The one-dimensional exponential model of [Be–H–H]²⁺

Four electrons on a continuous line repel by w(r) = exp(−r/3), in atomic units. Fixed nuclei of charges 4, 1 and 1 at x = −1.75, 0.25 and 1.75 attract each with v(x) = −4 exp(−|x + 1.75|/3) − exp(−|x − 0.25|/3) − exp(−|x − 1.75|/3). E is the lowest singlet, and E′ the lowest triplet. Nuclear repulsion is not included.

Bounds, including those on v, orbital energies and Onsager's cost, are rounded outwards (lower ones down, upper ones up). Gaps and the percentage recovered come from the printed numbers.

Cutting the line at ±11 with Neumann conditions can only lower E, and v ≥ −0.222 outside. With one, two, three or four electrons out there, their repulsion dropped and the rest bounded as below, the energy is at least −9.292 − 0.222 = −9.514, −7.230 − 2 × 0.222 = −7.674, −3.995 − 3 × 0.222 = −4.661 or −4 × 0.222 = −0.888. So a lower bound for |x| < 11 holds on the whole line, up to −9.514.

At the nuclei, v(−1.75) = −4 − exp(−2/3) − exp(−7/6) = −4.825, v(0.25) = −4 exp(−2/3) − 1 − exp(−0.5) = −3.660 and v(1.75) = −4 exp(−7/6) − exp(−0.5) − 1 = −2.852. Inside the cuts, orbitals 1 to 4 have energies of at least −3.995, −3.161, −2.536, −2.034. Dropping w gives E ≥ −2 × 3.995 − 2 × 3.161 = −14.312.

Onsager: w is positive definite, so the four electrons with countercharges 2, 1.1 and 0.4 at −1.75, 0.25 and 1.75 have energy ≥ 0, self-terms included. In place of their repulsion, v becomes −2 exp(−|x + 1.75|/3) + 0.1 exp(−|x − 0.25|/3) − 0.6 exp(−|x − 1.75|/3), at a cost of ½(4 + 2² + 1.1² + 0.4²)w(0) + 0.44w(1.5) + 2.2w(2) + 0.8w(3.5) ≤ 6.331. The new levels inside the cuts give E ≥ −2 × 1.596 − 2 × 1.056 − 6.331 = −11.635, recovering 75% of w's effect (about 3.55).

A preliminary trial state gives E ≤ −10.75. Bazley's inequality w ≥ P[P(w + c)⁻¹P]⁻¹P − c holds for any projection P and shift c > 0. If P keeps the orbital products with energy under the cutoff −10.75 + 6c, all others stay at or above −10.75, and a finite matrix gives the bound. Projected singly, the pairs in the orbitals (1,1,2,2), even or odd under exchange, would trade means for harmonic means:
pair | number | ⟨w⟩ | 1/⟨1/(w + 0.1)⟩ − 0.1
(1,1) even | 1 | 0.773 | 0.743
(1,2) odd | 3 | 0.624 − 0.076 ≈ 0.548 | 0.515
(1,2) even | 1 | 0.624 + 0.076 ≈ 0.700 | 0.647
(2,2) even | 1 | 0.636 | 0.557
First order is about −14.312 + 0.773 + 3 × 0.548 + 0.700 + 0.636 ≈ −10.559. The cutoff −10.15 keeps 77 singlets and gives −10.767. The best trial state's main configurations in the first eight orbitals have these uncertified weights.
orbitals | energy | in that matrix's lowest state | in the best trial state
(1,1,2,2) | −2 × 3.995 − 2 × 3.161 = −14.312 | 0.7886 | 0.7863
(1,1,2,4) | −2 × 3.995 − 3.161 − 2.034 = −13.185 | 0.1037 | 0.1048
(1,1,2,3) | −2 × 3.995 − 3.161 − 2.536 = −13.687 | 0.0598 | 0.0600
(1,2,2,3) | −3.995 − 2 × 3.161 − 2.536 = −12.853 | 0.0346 | 0.0349
(1,1,3,3) | −2 × 3.995 − 2 × 2.536 = −13.062 | 0.0062 | 0.0063
(1,2,3,3) | −3.995 − 3.161 − 2 × 2.536 = −12.228 | 0.0018 | 0.0019
(1,2,3,4) | −3.995 − 3.161 − 2.536 − 2.034 = −11.726 | 0.0009 | 0.0009
all others | – | 0.0044 | 0.0049

Rayleigh–Ritz with walls at ±11 gives upper bounds, and gaps are relative to w's effect, 3.55.
c | cutoff | Neumann states | lower | upper | gap | time
0.1 | −10.15 | 77 | −10.7662 | −10.7590 | 0.20% | 60 ms
0.3 | −8.95 | 197 | −10.7629 | −10.7594 | 0.099% | 0.10 s
0.7 | −6.55 | 950 | −10.7610 | −10.7597 | 0.037% | 0.59 s
At the fixed cutoff −8.95, c = 0.015 gives −10.7647, c = 0.15 gives −10.7636, c = 0.3 gives −10.7629 and c = 0.33 gives only the omitted states' −8.95 − 6 × 0.33 = −10.93. Altogether −10.7610 ≤ E ≤ −10.7597.

The same method encloses the other state.
state | bound without w (inside the cuts) | main orbitals and weight | lower | upper | minus E
lowest triplet | −13.687 | (1,1,2,3), 79% | −10.4303 | −10.4292 | [0.3294, 0.3318]

Moving the three nuclei gives:
spacings | nuclear repulsion | that plus E | E′ − E
1, 0.5 | w(0.5) + 4w(1) + 4w(1.5) = 6.1387 | [−5.8904, −5.8887] | [0.4721, 0.4760]
1.5, 1 | w(1) + 4w(1.5) + 4w(2.5) = 4.8810 | [−6.5395, −6.5372] | [0.4257, 0.4299]
2, 1.5 | w(1.5) + 4w(2) + 4w(3.5) = 3.90581 | [−6.8552, −6.8538] | [0.3294, 0.3318]
2.5, 2 | w(2) + 4w(2.5) + 4w(4.5) = 3.1443 | [−7.0022, −7.0003] | [0.2288, 0.2339]
3.5, 3 | w(3) + 4w(3.5) + 4w(6.5) = 2.0717 | [−7.0802, −7.0770] | [0.0898, 0.0964]
The total falls at each step outwards.